Bounds on Li₂H₂⁶⁺ (R × 3R/2 rectangle, R = 1.25 bohr) carried over from other molecules

Two electrons move in the continuum around fixed nuclei: Li(1), H(1), H(2) and Li(2) go round a rectangle, whose side Li(1)–H(1) is R and whose side H(1)–H(2) is 3R/2, where R = 1.25. In atomic units Ĥ = h₁ + h₂ + 1/r₁₂, with h = −∇²/2 − 3/r_Li(1) − 1/r_H(1) − 1/r_H(2) − 3/r_Li(2). Energies omit the nuclear repulsion, 2·3/1.25 + 1/1.875 + 9/1.875 + 2·3/2.253 ≈ 12.796. The point group is C2v, with Li(1) at (0, −0.94, −0.31), H(1) at (0, −0.94, 0.94), H(2) at (0, 0.94, 0.94) and Li(2) at (0, 0.94, −0.31). How well do certified results for other charges and sizes bound the energy E of its lowest singlet and triplet, with no new integral?

Bounds are rounded outwards (lower ones down, upper ones up), with L/κ and its weighted sum rounded down and the cost of missing charge up. Percentages come from the printed numbers.

Let another molecule have the certified lower bound L, and fit on some of these centres when enlarged κ times. Scaling gives κT − ΣZ/r + 1/r₁₂ ≥ L/κ with its charges Z, where T is the kinetic energy. Averaging over equivalent placings shares those charges out. From a library of solved molecules of comparable charge and size, a linear program picks some, with weights w that use no more repulsion than Ĥ has (Σw ≤ 1), and leave a share t = 1 − Σwκ ≥ 0 of T. If charges totalling z are missing once w is rounded down, they and tT are bounded like a hydrogenic atom, which costs z²/t for singlets and 5z²/(8t) for triplets. Then E is at least Σ wL/κ less that cost. Each row names a molecule, its charges and the centres that it is put on, and κ is the first two centres' distance here over that in the molecule (rounded up if irrational). The linear program is run with molecules of up to two, three and then four centres, and a run is left out if it closes under a tenth of the remaining gap to the direct upper bound below.

singlets of diatomics | L | κ | Z at Li(1) | Z at H(1) | L/κ | w
Li₂⁴⁺ (3, 3) on Li(1), H(2) | −10.670 | 2.25347/3 ≈ 0.75116 | 1.5 | 1.5 | −14.205 | 0.661
Li₂⁴⁺ (3, 3) on Li(1), Li(2) | −10.670 | 1.875/3 = 0.625 | 3 | 0 | −17.072 | 0.002
Be₂⁶⁺ (4, 4) on Li(1), H(2) | −18.805 | 2.25347/2.5 ≈ 0.90139 | 2 | 2 | −20.863 | 0.004
C₂¹⁰⁺ (6, 6) on Li(1), Li(2) | −44.857 | 1.875/1.25 = 1.5 | 6 | 0 | −29.905 | 0.331
weighted sum |  | 0.99787232 | 2.9915 | 0.9995 | −19.4057 | 0.998

With z = 2·0.0085 + 2·0.0005 and t = 0.00212768, E ≥ −19.4057 − 0.1523 = −19.5580.

singlets of up to four centres | L | κ | Z at Li(1) | Z at H(1) | L/κ | w
Li₂⁴⁺ (3, 3) on Li(1), Li(2) | −10.670 | 1.875/3 = 0.625 | 3 | 0 | −17.072 | 1/6
C₂¹⁰⁺ (6, 6) on Li(1), Li(2) | −44.857 | 1.875/1.25 = 1.5 | 6 | 0 | −29.905 | 5/24
He₂H₂⁴⁺ (2, 1, 1, 2) on Li(1), H(1), H(2), Li(2) | −7.577 | 1.25/1.5 = 5/6 | 2 | 1 | −9.093 | 0.25
He₄⁶⁺ (2, 2, 2, 2) on Li(1), H(1), H(2), Li(2) | −11.698 | 1.25/1.25 = 1 | 2 | 2 | −11.698 | 0.375
weighted sum |  | 1 | 3 | 1 | −15.7356 | 1

No charge is missing, so E ≥ −15.7356. From above, the library's best singlet trial function for this shape, that of He₂H₂⁴⁺ (2, 1, 1, 2) on Li(1), H(1), H(2), Li(2), with κ = 5/6, has T ≤ 3.501, 1/r₁₂ ≤ 0.537 and Σ1/r ≥ 2.325 at Li(1)/Li(2) and 1.154 at H(1)/H(2), so E ≤ 3.501/(5/6)² + (0.537 − 6·2.325 − 2·1.154)/(5/6) ≤ −13.823.

triplets of diatomics | L | κ | Z at Li(1) | Z at H(1) | L/κ | w
Li₂⁴⁺ (3, 3) on Li(1), H(2) | −10.670 | 2.25347/3 ≈ 0.75116 | 1.5 | 1.5 | −14.205 | 0.661
Li₂⁴⁺ (3, 3) on Li(1), Li(2) | −10.670 | 1.875/3 = 0.625 | 3 | 0 | −17.072 | 0.002
Be₂⁶⁺ (4, 4) on Li(1), H(2) | −18.805 | 2.25347/2.5 ≈ 0.90139 | 2 | 2 | −20.863 | 0.004
C₂¹⁰⁺ (6, 6) on Li(1), Li(2) | −44.837 | 1.875/1.25 = 1.5 | 6 | 0 | −29.892 | 0.331
weighted sum |  | 0.99787232 | 2.9915 | 0.9995 | −19.4014 | 0.998

With z = 2·0.0085 + 2·0.0005 and t = 0.00212768, E ≥ −19.4014 − 0.0952 = −19.4966.

triplets of up to four centres | L | κ | Z at Li(1) | Z at H(1) | L/κ | w
Li₂⁴⁺ (3, 3) on Li(1), Li(2) | −10.670 | 1.875/3 = 0.625 | 3 | 0 | −17.072 | 1/6
C₂¹⁰⁺ (6, 6) on Li(1), Li(2) | −44.837 | 1.875/1.25 = 1.5 | 6 | 0 | −29.892 | 5/24
He₂H₂⁴⁺ (2, 1, 1, 2) on Li(1), H(1), H(2), Li(2) | −7.472 | 1.25/1.5 = 5/6 | 2 | 1 | −8.967 | 0.25
He₄⁶⁺ (2, 2, 2, 2) on Li(1), H(1), H(2), Li(2) | −11.418 | 1.25/1.25 = 1 | 2 | 2 | −11.418 | 0.375
weighted sum |  | 1 | 3 | 1 | −15.5964 | 1

No charge is missing, so E ≥ −15.5964. From above, the library's best triplet trial function for this shape, that of He₂H₂⁴⁺ (2, 1, 1, 2) on Li(1), H(1), H(2), Li(2), with κ = 5/6, has T ≤ 4.025, 1/r₁₂ ≤ 0.453 and Σ1/r ≥ 2.416 at Li(1)/Li(2) and 1.140 at H(1)/H(2), so E ≤ 4.025/(5/6)² + (0.453 − 6·2.416 − 2·1.140)/(5/6) ≤ −13.791.

Solving this system directly shows the losses. In brackets is each bound's distance from the direct upper bound, relative to the ionization energy (the ion's ground energy, from a separate trial function, less this level's upper bound: −7.513 + 14.261 = 6.748 for ¹A₁, −7.513 + 14.200 = 6.687 for ³B₂):

spin | direct enclosure | direct, without electron repulsion | carried lower bounds | carried upper bound
singlet | [−14.2614529, −14.2614092] | −15.040 (12%) | −19.5580 (78%), −15.7356 (22%) | −13.823 (6.5%)
triplet | [−14.20005899, −14.20005158] | −14.771 (8.5%) | −19.4966 (79%), −15.5964 (21%) | −13.791 (6.1%)